Relaxation rate of a kinetically constrained three-state chain

In equilibrium the sites of an infinite chain independently hold 0, 1 or 2, with probabilities 1/3, 1/3 and 1/3. Site i is redrawn at rate 1 in the surroundings 0·0, 0·1, 0·2, 1·0, 1·1, 1·2, 2·1 and at rate 2 in the surroundings 2·0 (the dot is site i), and is frozen otherwise. Bound the generator's gap Δ.

All bounds are rounded outwards (lower ones down, upper ones up). The percentage width comes from the printed bounds.

Minus the generator is H = Σhᵢ, where hᵢ = g(1 − average over site i), and the rate g depends on the context, which is written with a dot for that site. A site with 1 on its right is always mobile, so that string can spread to free any site, and only constants are invariant.

On 2 free sites (in parentheses) between fixed ones, the slowest blocks of H are
0(00,01,02,10,11,12,20,21,22)2 (and 1 more with this spectrum): [[4,−1,−1,−1,0,0,−1,0,0], [−1,4,−1,0,−1,0,0,−1,0], [−1,−1,4,0,0,−1,0,0,−1], [−1,0,0,4,−1,−1,−1,0,0], [0,−1,0,−1,4,−1,0,−1,0], [0,0,−1,−1,−1,4,0,0,−1], [−1,0,0,−1,0,0,2,0,0], [0,−1,0,0,−1,0,0,2,0], [0,0,−1,0,0,−1,0,0,2]]/3, characteristic polynomial x(x − 1)²(x − 2)²(3x² − 6x + 2)², eigenvalues 0, (3 − √3)/3 (×2), 1 (×2), (3 + √3)/3 (×2), 2 (×2)
2(00,01,02,10,11,12,20,21)2: [[6,−1,−1,−2,0,0,−2,0], [−1,4,−1,0,−1,0,0,−1], [−1,−1,2,0,0,0,0,0], [−2,0,0,6,−1,−1,−2,0], [0,−1,0,−1,4,−1,0,−1], [0,0,0,−1,−1,2,0,0], [−2,0,0,−2,0,0,4,0], [0,−1,0,0,−1,0,0,2]]/3, characteristic polynomial x(3x³ − 15x² + 21x − 7)(27x⁴ − 135x³ + 225x² − 147x + 32), eigenvalues 0, 0.464, 0.485, 0.762, 1.43, …

A short certificate, checked exactly, is M = 0.12{h₁,h₂} + 0.65{h₂,h₃} + 0.23{h₃,h₄} + 0.4{h₁,h₃} + 0.6{h₂,h₄} + {h₁,h₄} + ΣᵢΣ_P aᵢ(P) g(P) Pᵢ ≥ 0, where h = Σg(P) P, with one projector P for each context:
context | g | a₁, a₂, a₃, a₄ | g − Σa
0·0, 0·2 | 1 | 0.05, 0.4, 0.4, 0.08 | 0.07
0·1, 1·0 | 1 | 0, 0.4, 0.4, 0.13 | 0.07
1·1 | 1 | 0.05, 0.5, 0.4, −0.02 | 0.07
1·2 | 1 | 0.05, 0.35, 0.4, 0.13 | 0.07
2·0 | 2 | 0.15, 0.75, 0.8, 0.23 | 0.07
2·1 | 1 | 0, 0.37, 0.45, 0.11 | 0.07
The anticommutators have total weight 1 at each distance up to 3, as in H², and farther terms commute and have products ≥ 0. So the translates of M add up to at most H² − 0.07H, and Δ ≥ 0.07.

Upper bounds. A test function Σₓe^(ikx)uₓ gives Δ ≤ f/S, its Dirichlet form over its variance, per site. Below, [w] is 1 where the string w occurs and 0 elsewhere. For u = [222] at k = 0, f sums probability × rate × |change|² over one direction of each move that contributes: 0(2→0)22 1/81 × 1/3 × 1; 0(2→1)22 1/81 × 1/3 × 1; 1(2→0)22 1/81 × 1/3 × 1; 1(2→1)22 1/81 × 1/3 × 1; 22(2→0)0 1/81 × 2/3 × 1; 22(2→0)1 1/81 × 1/3 × 1; 22(2→1)0 1/81 × 2/3 × 1; 22(2→1)1 1/81 × 1/3 × 1. S is the Fourier sum of the covariances at all distances. The best few distinct bounds from each length of string, with k the best multiple of π/2 or π/3 for each u:
u | mean | covariance at distance 0, 1, … | k | S | f | Δ ≤
[0] | 1/3 | 2/9 | 0 | 2/9 | 2/9 | 1
[02] | 1/9 | 8/81, −1/81 | π | 10/81 | 4/27 | 6/5
[22] | 1/9 | 8/81, 2/81 | 0 | 4/27 | 10/81 | 5/6
[212] | 1/27 | 26/729, −1/729, 2/729 | π | 32/729 | 40/729 | 5/4
[222] | 1/27 | 26/729, 8/729, 2/729 | 0 | 46/729 | 10/243 | 15/23
Optimizing u on 1, 2, 3, 4, 5 sites (2, 6, 18, 54, 162 parameters, 0.2 s) gives Δ ≤ 1, 0.810, 0.549, 0.458, 0.405 at k = 0.

Lower bounds. Let εₘ be the least nonzero level of m consecutive terms with the worst fixed boundary. Terms more than 1 apart commute, so their products are ≥ 0, and ‖h‖ ≤ 2. Squaring the block and adding its translates, as Knabe did, then gives Δ ≥ (mεₘ − 2)/(m − 1), which no length below makes positive. More flexibly, a semidefinite program makes Σᵢⱼhᵢhⱼ/(m − |i − j|) − γΣhᵢ/m + Y⊗1 − 1⊗Y ≥ 0 on the block, where Y acts on the excited states of m − 1 terms, within each class of strings that they connect. Over all translates Y cancels and only distant products are missing, so H² ≥ γH and Δ ≥ γ.
m | largest matrix | εₘ ≥ | that boundary | unknowns in Y | γ | seconds
2 | 9 | 0.4226 | 0…2 | 24 | fails (≈ −0.17) | 0.03
3 | 27 | 0.2867 | 0…2 | 316 | 0.0860 | 0.1
4 | 81 | 0.2245 | 0…2 | 3133 | 0.110 | 8
5 | 243 | 0.1909 | 0…2 | – | not run | 0.2

What mattered at m = 3. Each version of that inequality is limited by a worst block state (uncertified), whose products at distance 0, 1, … add up to about the best γ, in units of its energy. With Y = 0 it has 24, 55, 21% of its energy on successive terms, whereas Y forces equal shares.
version | % of its energy in the leading contexts | products by distance | γ
Y = 0 | 2·0: 54, 2·1: 35, 0·0: 4, 1·0: 3, the rest: 4 | 1.536, −1.688, 0.052 | none
no products beyond distance 1 | 2·0: 35, 2·1: 34, 0·2: 11, 1·2: 10, the rest: 10 | 1.347, −1.375 | none
full | 0·2: 30, 1·2: 30, 2·1: 17, 2·0: 15, the rest: 8 | 1.1500, −1.0882, 0.0243 | 0.0860

So 0.110 ≤ Δ ≤ 0.405, a width of 73% of the upper bound.